³³S in the s1/2–d3/2–f7/2 shell model with pairing and quadrupole forces

³³S is modelled as two protons and three neutrons outside an inert ²⁸Si core, in the finite basis of the orbits 1s1/2, 0d3/2 and 0f7/2 at ε = 0, 1.3 and 3.6 MeV. They interact only through isovector pairing of time-reversed states, with G = 0.6 MeV (so that a J = 0 pair in one orbit gains (j + ½)G), and the force −0.25 MeV·(r₁r₂/b²)² P₂(cos θ₁₂) between distinct nucleons, for oscillator orbitals of length b. Bound the ground-state energy E, the lowest of 3,308 levels.

After allowing for any numerical error, bounds are rounded outwards (lower ones down, upper ones up). Gaps come from the printed numbers, and each set of other percentages is rounded to sum to 100%, counting any unlisted rest.

Some diagonal elements of the interaction V, in MeV:
d3/2–d3/2, J = 0…3: −1.81, −0.12, 0.37, −0.12
d3/2–f7/2, J = 2…5: −0.56, 0.19, 0.49, −0.26 (T = 0) and −0.56, 0.19, 0.49, −0.26 (T = 1)
f7/2–f7/2, J = 0…7: −3.61, −0.98, −0.56, −0.06, 0.40, 0.63, 0.40, −0.56
Between J = 0 pairs in s1/2, d3/2, f7/2, V ≈ [−0.60, −1.56, −1.20; −1.56, −1.81, −1.70; −1.20, −1.70, −3.61].

Average over all determinants of protons (s1/2)², neutrons (s1/2)² (d3/2)¹. Pair counts times means of the unrounded V, isospin 0 then 1, are 3·0 + 3·(−0.600) for s1/2–s1/2 and 1·(−0.250) + 3·0.250 for s1/2–d3/2. With Σε = 1.3, this centroid, which E can't exceed, is about 0.00.

H is the sum over 10 pairs of V + (ε₁ + ε₂)/4, whose lowest eigenvalues, with their (J, T), are at least −4.234 (0⁺, 1), −0.653 (1⁺, 0), −0.058 (0⁺, 1) and −0.027 (1⁺, 0). So E ≥ 10·(−4.234) ≥ −42.34. By Sasaki's bound one pair state holds at most (5 − 1)/2 = 2 pairs, so filling the multiplets gives E ≥ 6·(−4.234) + 4·(−0.653) ≥ −28.02.

Minimizing ⟨H⟩ over two-body density matrices that obey necessary conditions gives a lower bound. Coupled to good angular momentum, the matrix has 47 entries, with ⟨T²⟩ ≥ 3/4. D, Q and G require ⟨O†O⟩ ≥ 0 for O = aa, a†a† and a†a, and T1 and T2 require ⟨O†O + OO†⟩ ≥ 0 for a†a†a† and a†a†a, in blocks labelled by the rank, parity and isospin of O. Where a row's optimum clearly violates a block not yet imposed, one is named.
conditions | blocks, largest size | E ≥ | gap | violated eigenvalue | time
D | 18, 4 | −42.34 | 1179% | G(1⁺, 0): −0.83 | 20 ms
DQ | 36, 4 | −42.34 | 1179% | G(1⁺, 0): −0.83 | 30 ms
DG | 42, 5 | −7.64 | 131% | T2(1/2⁺, 1/2): −0.060 | 50 ms
DQG | 60, 5 | −7.64 | 131% | T2(1/2⁺, 1/2): −0.060 | 80 ms
+T1 | 93, 13 | −7.64 | 131% | T2(1/2⁺, 1/2): −0.060 | 0.2 s
+T2 | 132, 38 | −6.52 | 97% | – | 0.7 s
From above, Hartree–Fock (0.1 s) gives −0.22 and diagonalization in the better parity sector (1,669 states, 40 ms) gives −3.31. So −6.52 ≤ E ≤ −3.31 MeV, with the lower bound from the +T2 row, whose own certificate isn't printed. Gaps to that upper bound are shares of 3.31 MeV, the trial state's gain below the centroid.

In the trial state, the DQG certificate's squares make up its gap of 4.33 MeV (G 80%, D 20%). Of its 24 G blocks, these matter most. Listed, from unrounded values, are the lowest eigenvalue at the DQ optimum, the MeV lost if the block is dropped, its squares' value in the trial state, and the main transitions in its leading square.
block | eigenvalue | loss | value | transitions
(1⁺, 0) | −0.83 | 4.6 | 1.11 | 59% f7/2→f7/2, 36% d3/2→d3/2
(4⁻, 0) | −0.56 | 0.71 | 0.19 | 80% f7/2→s1/2, 10% s1/2→f7/2, 8% f7/2→d3/2
(2⁺, 0) | −0.74 | 0.61 | 0.25 | 63% d3/2→s1/2, 37% s1/2→d3/2
(3⁻, 0) | −0.56 | 0.57 | 0.22 | 63% f7/2→s1/2, 25% f7/2→d3/2, 7% s1/2→f7/2
(5⁻, 0) | −0.51 | 0.40 | 0.31 | 79% f7/2→d3/2, 21% d3/2→f7/2
(2⁻, 0) | −0.51 | 0.26 | 0.22 | 80% f7/2→d3/2, 20% d3/2→f7/2
(3⁺, 0) | −0.67 | 0.21 | 0.40 | 66% f7/2→f7/2, 34% d3/2→d3/2
(7⁺, 0) | −0.40 | 0.081 | 0.01 | 100% f7/2→f7/2

The orbits' occupations (uncertified), and the number of pairs in the fullest J = 0 isotriplet, with I the total spin:
optimum | s1/2 | d3/2 | f7/2 | pairs | ⟨I²⟩
DQ | 1.11 | 1.78 | 2.11 | 10.00 | −122.3
DQG | 1.84 | 1.95 | 1.21 | 2.65 | 0.0
+T1 | 1.84 | 1.95 | 1.21 | 2.65 | 0.0
+T2 | 2.21 | 1.81 | 0.98 | 2.52 | 0.6
Hartree–Fock | 3.50 | 1.50 | 0 | 2.31 | 5.5
diagonalization | 2.63 | 1.97 | 0.40 | 2.27 | 3.8

Neighbouring nuclei, with the same H, have these two lower bounds and upper bound:
nucleus | DQG | +T2, proton number fixed exactly | E ≤
³¹S | −4.26 | −3.35 | −3.03
³²S | −6.65 | −6.09 | −5.98
³³S | −7.64 | −6.21 | −3.31
³⁴S | −8.17 | −5.89 | −5.15
³⁵S | −8.56 | −4.84 | −1.30
For ³³S itself, fixing the proton number sharpens the result to E ≥ −6.21 MeV. Removing a neutron from ³³S changes E by −2.78 to 0.23 MeV. E(³²S) + E(³⁴S) − 2E(³³S) is between −5.36 and 1.29, which leaves its sign open.